24 spin-polarized electrons on Haldane's sphere at 2l = 36 with V₁ and V₃ repulsion

N = 24 spin-polarized electrons share the 37 orbitals of one Landau level on a sphere, a finite shell with l = 18. That is one flux quantum below the value 2l = (5/3) N − 3 of the Read–Rezayi ν = 3/5 state. With n_m the number of pairs of angular momentum 2l − m (m odd), and Haldane's pseudopotentials V_m as coefficients,
H = n₁ + 0.1 n₃.
Bound the ground-state energy E.

Bounds are rounded outwards (lower ones down, upper ones up), and the certificate's constant down. Gaps come from the printed numbers, and the shares of the excess are rounded to sum to 100%.

The 18 numbers n_m ≥ 0 sum to 276. Spread evenly over the pair states they give 32.20, the mean energy of all 3.6×10⁹ states. The occupations 0111111100000011111111111000001111110 of the L_z orbitals give E ≤ 27.41. An unrestricted determinant (0.3 s) gives E ≤ 26.28. Gaps to the best upper bound are given as shares of the 5.92 gained below that mean.

Minimizing ⟨H⟩ over mean n_m, under conditions that every state obeys, bounds E from below. The rank-k density multipole has the square G_k = 24 + 2 Σ R_k(m) n_m ≥ 0, where the 6j symbol in R_k(m) = 37(−1)^m{18 18 36−m; 18 18 k} makes it a polynomial in x = (36 − m)(37 − m)/684 − 1: R₁ = x, R₂ = (684 x² + x − 228)/455. The 13 holes form h_m = n_m − (11/37) w_m ≥ 0 pairs in a channel of w_m states, so n₁ ≥ 781/37, n₃ ≥ 737/37, n₅ ≥ 693/37 and so on.
The G_k with k ≤ 2 leave the bound at the trivial 0.
With G₁, …, G₃ alone, the minimum 2.98 has n₃ ≈ 29.83, n₅ ≈ 111.32, n₁₉ ≈ 65.45 and n₂₁ ≈ 69.41, where R₃ ≈ −0.302, −0.450, 0.409, 0.293 and G₁ = G₂ = G₃ = 0. Dually, with rounded multipliers, every V_m ≥ 0.0302 + 0.1421 R₁ + 0.1696 R₂ + 0.1357 R₃, and Σ R_k n_m ≥ −12, so E ≥ 276·0.0302 − 12·0.4474 ≥ 2.96.
With G₁, …, G₄ alone, the minimum 7.64 has n₃ ≈ 76.47, n₅ ≈ 33.96, n₁₅ ≈ 114.56, n₁₇ ≈ 21.33 and n₃₅ ≈ 29.69, where R₄ ≈ −0.435, −0.218, 0.035, −0.191, 0.971 and G₁ = G₂ = G₃ = G₄ = 0. Dually, again with rounded multipliers, every V_m ≥ 0.0529 + 0.1592 R₁ + 0.1963 R₂ + 0.1585 R₃ + 0.0688 R₄, so E ≥ 276·0.0529 − 12·0.5828 ≥ 7.60.
With G₁, …, G₅ alone, the minimum 14.59 has n₁ ≈ 6.75, n₃ ≈ 78.43, n₁₁ ≈ 86.03, n₁₃ ≈ 32.80, n₂₃ ≈ 10.95 and n₂₅ ≈ 61.05, where R₅ ≈ −0.295, −0.279, −0.081, −0.298, 0.407, 0.396 and G₁ = G₂ = G₃ = G₄ = G₅ = 0.
With G₁, …, G₆ alone, the minimum 18.06 has n₁ ≈ 11.43, n₃ ≈ 66.35, n₉ ≈ 47.43, n₁₁ ≈ 55.93, n₁₉ ≈ 6.21, n₂₁ ≈ 73.27 and n₃₅ ≈ 15.38, where R₆ ≈ −0.426, 0.018, −0.231, −0.307, 0.277, 0.049, 0.939 and G₁ = G₂ = G₃ = G₄ = G₅ = G₆ = 0.
Each row gives the bound, and the multipole that its minimum violates most, both from unrounded n_m.
conditions | E ≥ | gap | worst multipole | time
G_k, k ≤ 2 | 0.00 | 444% | G₃ = −262 | <1 ms
G_k, k ≤ 3 | 2.98 | 394% | G₄ = −158 | <1 ms
G_k, k ≤ 4 | 7.64 | 315% | G₅ = −151 | 1 ms
G_k, k ≤ 5 | 14.59 | 197% | G₆ = −93 | 2 ms
G_k, k ≤ 6 | 18.06 | 139% | G₁₅ = −67 | 3 ms
G_k, k ≤ 8 | 18.58 | 130% | G₁₀ = −50 | 3 ms
G_k, k ≤ 10 | 18.61 | 130% | G₁₁ = −68 | 4 ms
G_k, k ≤ 12 | 18.83 | 126% | G₁₃ = −60 | 10 ms
G_k, k ≤ 16 | 19.53 | 114% | G₁₇ = −38 | 20 ms
G_k, k ≤ 20 | 20.11 | 104% | G₃₄ = −2.8 | 30 ms
G_k, k ≤ 28 | 20.12 | 104% | G₃₄ = −2.8 | 50 ms
G_k, k ≤ 36 | 20.14 | 104% | all ≥ 0 | 60 ms
all G_k, holes | 23.64 | 45% | all ≥ 0 | 0.1 s

A rounded certificate for the full linear program subtracts
0.07294 G₁ + 0.08215 G₂ + 0.06039 G₃ + 0.02737 G₄ + 0.0052 G₅ + 0.00021 G₉ + 0.00837 G₁₆ + 0.01535 G₁₇ + 0.01791 G₁₈ + 0.0123 G₁₉ + 0.0014 G₂₉ + 0.70439 h₁ + 0.00112 h₉ + 0.00666 h₁₁ + 0.00128 h₂₁ + 0.0049 h₂₅ + 0.0033 h₃₁
from H, leaving the constant 7.75756 and pair energies ≥ 0.05754. So E ≥ 276·0.05754 + 7.75756 ≥ 23.63. The best trial state's excess of 2.65 over that sits, by unrounded values, in h₁ (60%), G₃ (8%), G₂ (6%), G₄ (6%), G₁₈ (4%) and G₁₇ (4%), with the other 12% in smaller terms. The unrounded certificate, which isn't printed, proves the stronger 23.64.

For cubic O, O†O + OO† has no three-body part, so it constrains the n_m too. Its positivity for O = a†a†a† (T1: 49 blocks up to 6×6, 70 ms) leaves the bound as it is. Adding O = a†a†a (T2: 53 blocks up to 18×18, 0.3 s) gives 24.22 (gap 35%). In all, 24.22 ≤ E ≤ 26.28, with the lower bound from the run with T2, whose own certificate isn't printed.

The mean n_m for m ≤ 19 at each optimum, and the structure factor from all the unrounded n_m (uncertified):
m | x | spread evenly | linear program | + T1, T2 | best trial
1 | 0.84 | 29.42 | 21.11 | 21.11 | 23.34
3 | 0.64 | 27.77 | 25.34 | 31.16 | 29.35
5 | 0.45 | 26.11 | 44.53 | 31.52 | 29.86
7 | 0.27 | 24.45 | 20.48 | 23.74 | 24.65
9 | 0.11 | 22.79 | 16.35 | 20.37 | 20.85
11 | −0.05 | 21.14 | 15.16 | 19.48 | 19.84
13 | −0.19 | 19.48 | 16.76 | 20.62 | 19.92
15 | −0.32 | 17.82 | 28.62 | 18.81 | 19.37
17 | −0.44 | 16.16 | 19.36 | 18.34 | 17.69
19 | −0.55 | 14.50 | 17.34 | 14.83 | 15.28
G_k/24 for k = 1, …, 12, linear program: 0, 0, 0, 0, 0, 2.08, 0.85, 0.09, 0, 0.62, 0.35, 0.91.
+ T1, T2: 0.00, 0.01, 0.05, 0.12, 0.33, 1.05, 0.85, 0.60, 0.51, 0.49, 0.49, 0.46.
Best trial: 0.03, 0.08, 0.16, 0.23, 0.33, 0.92, 0.66, 0.48, 0.47, 0.48, 0.46, 0.44.

Adding ⟨H⟩ ≤ 26.28 and extremizing each quantity proves that every ground state has 21.10 ≤ ⟨n₁⟩ ≤ 23.93, 23.59 ≤ ⟨n₃⟩ ≤ 38.44, 2.86 ≤ ⟨G₆⟩ ≤ 39.17 and G₁ ≤ 12.9. As L(L + 1) = 342 G₁, its angular momentum is L ≤ 65, out of a possible 156.